Randomly cut springs in a harmonic chain of fused hexagons: the zero-point energy

Atoms of mass 1 on the infinite chain of fused hexagons (two legs ABAB…, with rungs between the A sites) have one displacement x each. An A site (1/2 of all) has 2 leg bonds and 1 rung bond, and a B site has 2 leg bonds. A bond costs ½K(x_i − x_j)², with K = 1 (leg) and 2 (rung), and each site has a tether 2x². Independently, with probability 1/2, each leg bond is removed.
Bound the quantum ground-state energy per atom, e, with ħ = 1.

Bounds and ranges, including those in percent, are rounded outwards (lower ends down, upper ends up). Gaps and other percentages come from the printed bounds.

Let ξ = 1 or 0 be the factor on a leg bond's stiffness, so that ξ_k = ⟨ξᵏ⟩ = 1/2 for every k ≥ 1. With D the force-constant matrix in mass-weighted coordinates, e = ½ tr √D per atom. This is 1.306552 to 1.306553 if every ξ = 1, and 1.103553 to 1.103554 if every ξ = 0. It is jointly concave in the ξ's and, as a trace norm, jointly convex in their square roots. By Jensen's inequality, the uniform crystal with ξ = 1/2 gives e ≤ 1.2113, and that with ξ = 1/4 = ⟨√ξ⟩² gives e ≥ 1.1592. Raising one ξ lowers D^(−1/2), and with it the slope of e in any other, so e is also concave in the probability. Two pure domains thus give e ≥ 1/2 × 1.306552 + 1/2 × 1.103553 ≥ 1.2050.

At most μ₀ = 1 mode per atom can have ω > 0. The moments μ_k = tr Dᵏ per atom are sums over closed walks on the springs. Staying on one has the weight K(1/m_i + 1/m_j), and stepping to another at the same atom ±K/m (a tether is a spring with one end fixed). Using one leg bond j times brings a factor ξ_j:
μ₁ = 5 + 2ξ₁ = 6
μ₂ = 28 + 20ξ₁ + 4ξ₂ + 2ξ₁² = 81/2
μ₃ = 176 + 168ξ₁ + 60ξ₂ + 30ξ₁² + 8ξ₃ + 12ξ₁ξ₂ = 609/2
μ₄ = 1216 + 1408ξ₁ + 648ξ₂ + 344ξ₁² + 160ξ₃ + 240ξ₁ξ₂ + 16ξ₄ + 32ξ₁ξ₃ + 18ξ₂² + 4ξ₁²ξ₂ = 2491

Now 2e sums ω over the modes, and μ_k sums ω²ᵏ. By Hölder's inequality, e ≤ ½√(μ₀μ₁) ≤ 1.2248 and e ≥ ½√(μ₁³/μ₂) ≥ 1.1547. Polynomials that are nonnegative for ω ≥ 0 and have no odd power beyond ω, summed over the modes, do better:
(ω − 2)²(ω − 3)²(ω² + 10ω + 31) = ω⁶ − 32ω⁴ + 583ω² − 1500ω + 1116 ≥ 0, so 3000e ≤ 1116μ₀ + 583μ₁ − 32μ₂ + μ₃, or e ≤ 1.2075.
ω(ω − 2)²(ω − 3)²(31ω³ + 310ω² + 1111ω + 1500) = 31ω⁸ − 842ω⁶ + 8623ω⁴ − 50004ω² + 54000ω ≥ 0, so 108000e ≥ 50004μ₁ − 8623μ₂ + 842μ₃ − 31μ₄, or e ≥ 1.2033.

Such polynomials with n double roots need the moments up to μ_2n, and the best roots are Gauss nodes. The moments are exact, from an expansion in the fluctuations of ξ with the listed number of terms.
n | μ_2n/μ_(2n−1) | terms | e ≥ | e ≤ | gap/upper bound | seconds from n − 1 to n
2 | 8.18 | 61 | 1.20511 | 1.20733 | 0.18% | 0.002
3 | 9.02 | 210 | 1.206925 | 1.207042 | 0.0097% | 0.003
4 | 9.40 | 663 | 1.207027 | 1.207033 | 0.00050% | 0.004
In all, 1.207027 ≤ e ≤ 1.207033.

The random mixture lies 0.163% to 0.165% above two pure domains. At other probabilities, with n = 11:
probability | μ₁ | μ₂ | e ≥ | e ≤ | excess over domains
0.1 | 6.8 | 51.22 | 1.286966 | 1.286967 | 0.055% to 0.056%
0.25 | 6.5 | 47.125 | 1.257289 | 1.257290 | 0.118% to 0.119%
0.75 | 5.5 | 34.125 | 1.155784 | 1.155785 | 0.128% to 0.129%
0.9 | 5.2 | 30.42 | 1.124563 | 1.124564 | 0.063% to 0.064%